Certified bond orders and charges of a 10-site piece of the square lattice in the extended Hubbard model

The sites, with one orbital each, lie on a square grid:

 1   2
 3   4   5
     6   7   8   9
        10

The 11 nearest-neighbour bonds are 1–2, 3–4–5, 6–7–8–9, 1–3, 2–4, 4–6, 5–7 and 7–10. The Hamiltonian is H = −t Σ hᵢⱼ + U Σ nᵢ↑nᵢ↓ + V Σ (nᵢ − 1)(nⱼ − 1), where hᵢⱼ = Σσ (c†ᵢσ cⱼσ + h.c.) hops along a bond. Here t = 1, U = 6 and V = 1.5 on the bonds, so energies are in units of t.

Consider the lowest state of this finite lattice model with eight electrons and total spin S = Sᶻ = 0, or the equal mixture if there are several. We bound its expectation values of 12 local operators X, such as h₈₉, n₄, n₅↑n₅↓ and S₈·S₉. A bond's order is ⟨hᵢⱼ⟩/2.

Bounds are rounded outwards (lower ones down, upper ones up, after a tiny safety margin that can shift even round values). Ratios and percentages come from the printed numbers.

The one-electron levels are ±2.561, ±1.826, ±0.950, ±0.450 and 0 (twice), so eight free electrons close a shell below a gap of 0.450. A Lanczos vector of spin 0 over 44,100 determinants shows that the lowest singlet has ⟨H⟩ ≤ −7.1461, against −6.0036 for the best determinant found, a correlation energy of 1.1425. So that singlet's ⟨X⟩ lies between the least and greatest values over all moments that obey its ceiling on ⟨H⟩, make ⟨A†B⟩ a positive semidefinite matrix, and have ⟨A†Z⟩ = 0 for Z = Σnᵢ − 8 and the total Sᶻ and S⁺. They are also invariant under spin rotations and the four permutations of the sites that preserve H. A and B run over 1, cᵢσ, nᵢ, nᵢ↑nᵢ↓, cᵢ↑cᵢ↓ and the spins Sᵢ and the families below, together with adjoints, spin-rotated images and i ↔ j.

level | added | moments | ⟨H⟩ ≥ | room under the ceiling | room/correlation energy | seconds for all X
1 | nᵢ↓cᵢ↑ on the 10 sites | 312 | −11.0594 | 3.9133 | 343% | 1.7
2 | c†c and cc on all 45 pairs (the D, Q and G conditions) | 1645 | −8.1970 | 1.0509 | 92% | 94
3 | Sᶻᵢcⱼ↑ + S⁻ᵢcⱼ↓ on the 11 bonds | 1830 | −8.1717 | 1.0256 | 90% | 130
4 | stationarity conditions, ⟨[H, A†B]⟩ = 0, true of any eigenstate, for A and B of the form cᵢ↑ or nᵢ↓cᵢ↑ | 1914 | −8.1684 | 1.0223 | 89% | 150

Each end of each interval on ⟨X⟩ has its own verified certificate.

X | free electrons | level 1 | level 2 | level 3 | level 4 | symmetry-averaged trial state
h₁₂ | 1.222 | [−0.98, 1.42] | [0.06, 1.39] | [0.085, 1.380] | [0.161, 1.332] | 1.018
h₂₄ | 0.695 | [−0.96, 1.42] | [−0.17, 1.25] | [−0.160, 1.239] | [−0.004, 1.159] | 0.636
h₄₅ | 1.084 | [−0.98, 1.42] | [−0.03, 1.34] | [−0.015, 1.333] | [0.069, 1.267] | 0.871
h₇₈ | 0.764 | [−1.58, 2.01] | [−0.50, 1.66] | [−0.475, 1.645] | [−0.298, 1.473] | 0.620
h₈₉ | 1.834 | [−1.74, 2.01] | [−0.28, 1.94] | [−0.260, 1.934] | [−0.186, 1.881] | 1.278
h₈₉ − h₇₈ | 1.070 | [−2.83, 2.83] | [−1.43, 1.96] | [−1.410, 1.943] | [−1.269, 1.705] | 0.658
n₄ | 1.000 | [0.00, 1.92] | [0.25, 1.51] | [0.266, 1.495] | [0.434, 1.308] | 1.080
n₅ | 0.500 | [0.01, 1.45] | [0.24, 1.13] | [0.245, 1.121] | [0.326, 1.040] | 0.562
n₄↑n₄↓ | 0.250 | [−0.01, 0.94] | [−0.01, 0.57] | [−0.001, 0.560] | [−0.001, 0.453] | 0.208
n₅↑n₅↓ | 0.062 | [−0.01, 0.48] | [−0.001, 0.171] | [−0.001, 0.169] | [−0.001, 0.142] | 0.011
S₂·S₄ | −0.045 | [−0.75, 0.75] | [−0.47, 0.19] | [−0.420, 0.180] | [−0.413, 0.175] | −0.070
S₈·S₉ | −0.315 | [−0.76, 0.76] | [−0.75, 0.24] | [−0.741, 0.232] | [−0.732, 0.226] | −0.566

No level proves that ⟨h₈₉⟩ > ⟨h₇₈⟩, that the interaction lowers ⟨n₅↑n₅↓⟩ or that the interaction lowers ⟨S₈·S₉⟩, as in the trial state. Subtracting level 4's intervals of h₈₉ and h₇₈ would give [−1.659, 2.179], 1.29 times as wide as bounding the difference itself. Stationarity narrows the intervals by 2% for S₈·S₉ up to 29% for n₄.

A worse trial state raises the ceiling. At level 3 the interval for h₇₈ then grows like this:

ceiling raised by | room | interval | width/√room
0 | 1.0256 | [−0.475, 1.645] | 2.1
1 | 2.0256 | [−0.992, 1.882] | 2.0
3 | 4.0256 | [−1.585, 2.001] | 1.8
20 | 21.0256 | [−2.001, 2.001] | 0.87

From the first row to the third, the width goes as the room to the power 0.38.